A ladder of bounds on the lowest ¹A₁g, ³Eu and ¹Eu levels of two electrons on five charges 3/2 (centred square, R = 1.5 bohr)

Two electrons move in the continuum around fixed point charges: X(2), X(3), X(4) and X(5) go round a square, at a distance R from X(1) at its centre, where R = 1.5. In atomic units Ĥ = h₁ + h₂ + 1/r₁₂, with h = −∇²/2 − (3/2)/r_X(1) − (3/2)/r_X(2) − (3/2)/r_X(3) − (3/2)/r_X(4) − (3/2)/r_X(5). Energies omit the Coulomb energy among the centres, 4·(9/4)/1.5 + 4·(9/4)/2.121 + 2·(9/4)/3 ≈ 11.743. The point group is D4h, with X(1) at (0, 0, 0) and X(2) at (1.50, 0, 0) and the others placed by symmetry. In each of the sectors ¹A₁g (totally symmetric), ³Eu (transforming like x) and ¹Eu, the levels are E₀ ≤ E₁ ≤ …, with each multiplet counted once. Enclose E₀.

Bounds are rounded outwards (lower ones and ρ down, upper ones up). Percentage gaps come from the printed numbers.

The simplest bound unites the centres. With the hydrogen-like g_A = −∇²/2 − 7.5/r_A, h = (1/5)g_X(1) + (1/5)g_X(2) + (1/5)g_X(3) + (1/5)g_X(4) + (1/5)g_X(5), so dropping the repulsion and filling each g's shells gives at least −56.25 for singlets (1s²) and −35.15625 for triplets (1s 2s). The states of h below −1.37 are counted by the eigenvalues above 1 of its Birman–Schwinger kernel. Expanding that in 1425 Sturmians, with a bound on the rest, shows that eigenvalue number 27 is at most 0.976, so there are only 26: 5×a₁g + 4×eu + 2×b₁g + 3×a₂u + 2×b₂g + 2×eg + b₂u + b₁u. Gaussian orbitals |i⟩ approximate those, and eu + b₂g + a₁g + eg more allow for correlation. Bounds on their residuals prove h ≥ Σ eᵢ|i⟩⟨i| − 1.37(1 − P), where P projects on all 32. These are the main ones used below, with their radius about the centre of charge, their mean inverse distance from each kind of centre (which shows where they sit) and their e:

orbital | √⟨r²⟩ | ⟨1/r_X(1)⟩ | ⟨1/r_X(2)⟩ | e
1a₁g | 1.03 | 1.55 | 0.70 | −5.142
1eu | 1.56 | 0.76 | 0.76 | −4.028
1b₁g | 1.75 | 0.64 | 0.82 | −3.466
2a₁g | 1.72 | 1.12 | 0.69 | −3.328
3a₁g | 2.2 | 0.55 | 0.46 | −2.289
2eu | 2.6 | 0.58 | 0.48 | −2.103

¹A₁g has 6·7/2 (a₁g⊗a₁g) + 5·6/2 (eu⊗eu) + 2·3/2 (b₁g⊗b₁g) + 3·4/2 (a₂u⊗a₂u) + 3·4/2 (b₂g⊗b₂g) + 3·4/2 (eg⊗eg) + 1·2/2 (b₂u⊗b₂u) + 1·2/2 (b₁u⊗b₁u) = 59 configurations. ³Eu has 6·5 (a₁g⊗eu) + 5·2 (eu⊗b₁g) + 5·3 (eu⊗b₂g) + 3·3 (a₂u⊗eg) + 3·1 (eg⊗b₂u) + 3·1 (eg⊗b₁u) = 70 configurations. ¹Eu has 6·5 (a₁g⊗eu) + 5·2 (eu⊗b₁g) + 5·3 (eu⊗b₂g) + 3·3 (a₂u⊗eg) + 3·1 (eg⊗b₂u) + 3·1 (eg⊗b₁u) = 70 configurations. Without repulsion a configuration has its bare energy, the sum of its e. A state with an electron outside P is only known to lie above −5.142 − 1.37 = −6.512, a ceiling on every bound from these orbitals. Bazley's projection restores part of the repulsion: by Cauchy–Schwarz, 1/r₁₂ is at least the operator that is (Q r₁₂ Q)⁻¹ on a set Q of configurations and 0 elsewhere, so that replacement lowers every level.

Alone in Q, a configuration is lifted by 1/⟨r₁₂⟩, which is less than its true ⟨1/r₁₂⟩, while the others stay at their bare energies. The lowest few are:

sector | configuration | bare | ⟨r₁₂⟩ | bare + 1/⟨r₁₂⟩ | ⟨1/r₁₂⟩
¹A₁g | (1a₁g)² | −5.142 − 5.142 = −10.284 | 1.328 | −9.53 | 0.998
¹A₁g | 1a₁g 2a₁g | −5.142 − 3.328 = −8.470 | 1.757 | −7.90 | 0.892
¹A₁g | (1eu)² | −4.028 − 4.028 = −8.056 | 1.953 | −7.54 | 0.776
¹A₁g | 1a₁g 3a₁g | −5.142 − 2.289 = −7.431 | 2.311 | −7.00 | 0.529
³Eu | 1a₁g 1eu | −5.142 − 4.028 = −9.170 | 1.968 | −8.66 | 0.581
³Eu | 1eu 1b₁g | −4.028 − 3.466 = −7.494 | 2.528 | −7.10 | 0.449
³Eu | 1eu 2a₁g | −4.028 − 3.328 = −7.356 | 2.401 | −6.94 | 0.511
³Eu | 1a₁g 2eu | −5.142 − 2.103 = −7.245 | 2.552 | −6.85 | 0.483
¹Eu | 1a₁g 1eu | −5.142 − 4.028 = −9.170 | 1.510 | −8.51 | 0.843
¹Eu | 1eu 1b₁g | −4.028 − 3.466 = −7.494 | 1.783 | −6.93 | 0.813
¹Eu | 1eu 2a₁g | −4.028 − 3.328 = −7.356 | 1.847 | −6.81 | 0.721
¹Eu | 1a₁g 2eu | −5.142 − 2.103 = −7.245 | 2.511 | −6.85 | 0.571

With Q made of all configurations of the lowest orbitals (30 s in all), each sector's first two levels are bounded as follows:

orbitals | size of Q in ¹A₁g | E₀ ≥ | E₁ ≥ | size of Q in ³Eu | E₀ ≥ | E₁ ≥ | size of Q in ¹Eu | E₀ ≥ | E₁ ≥
1 | 1 | −9.531 | −8.470 | 0 | −9.170 | −7.494 | 0 | −9.170 | −7.494
3 | 2 | −9.508 | −8.470 | 1 | −8.662 | −7.494 | 1 | −8.508 | −7.494
4 | 3 | −9.506 | −8.470 | 2 | −8.658 | −7.356 | 2 | −8.491 | −7.356
5 | 5 | −9.468 | −7.824 | 3 | −8.642 | −7.245 | 3 | −8.490 | −7.245
7 | 7 | −9.463 | −7.824 | 4 | −8.640 | −7.245 | 4 | −8.486 | −7.245
12 | 13 | −9.454 | −7.815 | 11 | −8.628 | −7.172 | 11 | −8.459 | −7.172
17 | 23 | −9.448 | −7.792 | 21 | −8.627 | −7.079 | 21 | −8.457 | −6.956
26 | 42 | −9.447 | −7.790 | 46 | −8.626 | −7.076 | 46 | −8.452 | −6.952
29 | 50 | −9.441 | −7.782 | 60 | −8.622 | −7.072 | 60 | −8.443 | −6.949
32 | 59 | −9.434 | −7.768 | 70 | −8.622 | −7.072 | 70 | −8.441 | −6.948

For a normalized ψ of K symmetrized correlated Gaussians, λ = ⟨Ĥ⟩ is an upper bound and r = (Ĥ − λ)ψ is the residual. If λ < ρ ≤ E₁, then (Ĥ − E₀)(Ĥ − ρ) ≥ 0, which gives Temple's E₀ ≥ λ − ‖r‖²/(ρ − λ). Even with half its kinetic energy, h is certified to stay above −6.7. So with T the electrons' kinetic energy and any s > 0, Ĥ + c ≥ (T + s)/2 for c = 13.4 + s/2. Dividing the product by Ĥ + c discounts the residual's short wavelengths, and gives the weighted bound E₀ ≥ λ − μ(ρ + c)/(ρ − λ) for a certified μ ≥ 2⟨r|(T + s)⁻¹|r⟩. Both norms are rounded up far enough to cover the rounding of λ.

¹A₁g has ρ = −7.768, s = 2 and c = 14.4:

K | λ | ‖r‖² | μ | Temple's bound | weighted bound | seconds
2 | −9.275 | 3.82 | 0.231 | −11.81 | −10.292 | 0.1
4 | −9.355 | 2.77 | 0.0758 | −11.11 | −9.672 | 0.3
8 | −9.376 | 1.66 | 0.0268 | −10.41 | −9.487 | 0.8
16 | −9.3869 | 0.979 | 0.00531 | −9.992 | −9.4087 | 1.9
32 | −9.38871 | 0.402 | 0.000884 | −9.637 | −9.39233 | 5.0
64 | −9.389023 | 0.190 | 8.30×10⁻⁵ | −9.507 | −9.389363 | 19
128 | −9.3890511 | 0.0736 | 7.97×10⁻⁶ | −9.4345 | −9.3890838 | 81

In the last row ρ − λ = 1.6210511, so the weighted bound subtracts 7.97×10⁻⁶·6.632/1.6210511 ≤ 0.0000327.

³Eu has ρ = −7.072, s = 2 and c = 14.4:

K | λ | ‖r‖² | μ | Temple's bound | weighted bound | seconds
2 | −8.431 | 3.60 | 0.291 | −11.09 | −10.001 | 0.2
4 | −8.537 | 3.39 | 0.140 | −10.86 | −9.238 | 0.4
8 | −8.586 | 1.98 | 0.0444 | −9.90 | −8.801 | 0.7
16 | −8.6036 | 1.10 | 0.0103 | −9.322 | −8.6529 | 1.4
32 | −8.6072 | 0.656 | 0.00225 | −9.035 | −8.6180 | 3.5
64 | −8.60803 | 0.271 | 0.000287 | −8.785 | −8.60940 | 11
128 | −8.608131 | 0.106 | 3.18×10⁻⁵ | −8.6772 | −8.608283 | 40

In the last row ρ − λ = 1.536131, so the weighted bound subtracts 3.18×10⁻⁵·7.328/1.536131 ≤ 0.000152.

¹Eu has ρ = −6.948, s = 2 and c = 14.4:

K | λ | ‖r‖² | μ | Temple's bound | weighted bound | seconds
2 | −8.183 | 4.03 | 0.360 | −11.45 | −10.356 | 0.2
4 | −8.324 | 3.65 | 0.151 | −10.98 | −9.142 | 0.4
8 | −8.369 | 2.57 | 0.0598 | −10.18 | −8.683 | 0.9
16 | −8.3926 | 1.38 | 0.0136 | −9.348 | −8.4628 | 2.0
32 | −8.3976 | 0.700 | 0.00294 | −8.881 | −8.4128 | 4.8
64 | −8.39865 | 0.333 | 0.000402 | −8.629 | −8.40072 | 13
128 | −8.398786 | 0.140 | 4.94×10⁻⁵ | −8.4953 | −8.399040 | 40

In the last row ρ − λ = 1.450786, so the weighted bound subtracts 4.94×10⁻⁵·7.452/1.450786 ≤ 0.000254.

Here are the lower bounds together. In brackets is each one's gap to the best upper bound, relative to the ionization energy (the ion's ground energy, from a separate trial function, less this level's upper bound: −5.141 + 9.389 = 4.248 for ¹A₁g, −5.141 + 8.608 = 3.467 for ³Eu, −5.141 + 8.398 = 3.257 for ¹Eu).

method | ¹A₁g | ³Eu | ¹Eu
united centres | −56.25 (1103%) | −35.157 (766%) | −56.25 (1469%)
bare | −10.284 (21%) | −9.170 (16%) | −9.170 (24%)
Bazley, one configuration | −9.531 (3.3%) | −8.662 (1.6%) | −8.508 (3.4%)
Bazley, 32 orbitals | −9.434 (1.1%) | −8.622 (0.40%) | −8.441 (1.3%)
Temple | −9.4345 (1.1%) | −8.6772 (2.0%) | −8.4953 (3.0%)
weighted | −9.3890838 (0.00077%) | −8.608283 (0.0044%) | −8.399040 (0.0078%)
E₀ ∈ | [−9.3890838, −9.3890511] | [−8.608283, −8.608131] | [−8.399040, −8.398786]

³Eu − ¹A₁g is in [0.7807681, 0.7809528], and the first row whose bound on ³Eu proves that order is "bare". ¹Eu − ¹A₁g is in [0.9900111, 0.9902978], and the first row whose bound on ¹Eu proves that order is "bare". Adding at least 11.742 for the centres puts ¹A₁g above 2.352, at least 4.602 above separated centres with one 1s electron on a charge 3/2 and one 1s electron on another charge 3/2 (−9/8 − 9/8 = −2.25). Adding at least 11.742 for the centres puts ³Eu above 3.133, at least 5.383 above separated centres with one 1s electron on a charge 3/2 and one 1s electron on another charge 3/2. The lowest triplet is ³Eu, as the same methods give ³B₁g ≥ −8.063, ³A₁g ≥ −7.916, ³A₂u ≥ −7.695 and at least −7.549 in every other sector. The last trial functions have these means, which are not bounds (Σ runs over the electrons, and equivalent centres are averaged):

state | kinetic energy | r₁₂ | 1/r₁₂ | Σ1/r_X(1) | Σ1/r_X(2)
¹A₁g | 2.344 | 1.58 | 0.802 | 2.729 | 1.407
³Eu | 2.864 | 2.10 | 0.540 | 2.180 | 1.457
¹Eu | 2.924 | 1.72 | 0.706 | 2.256 | 1.441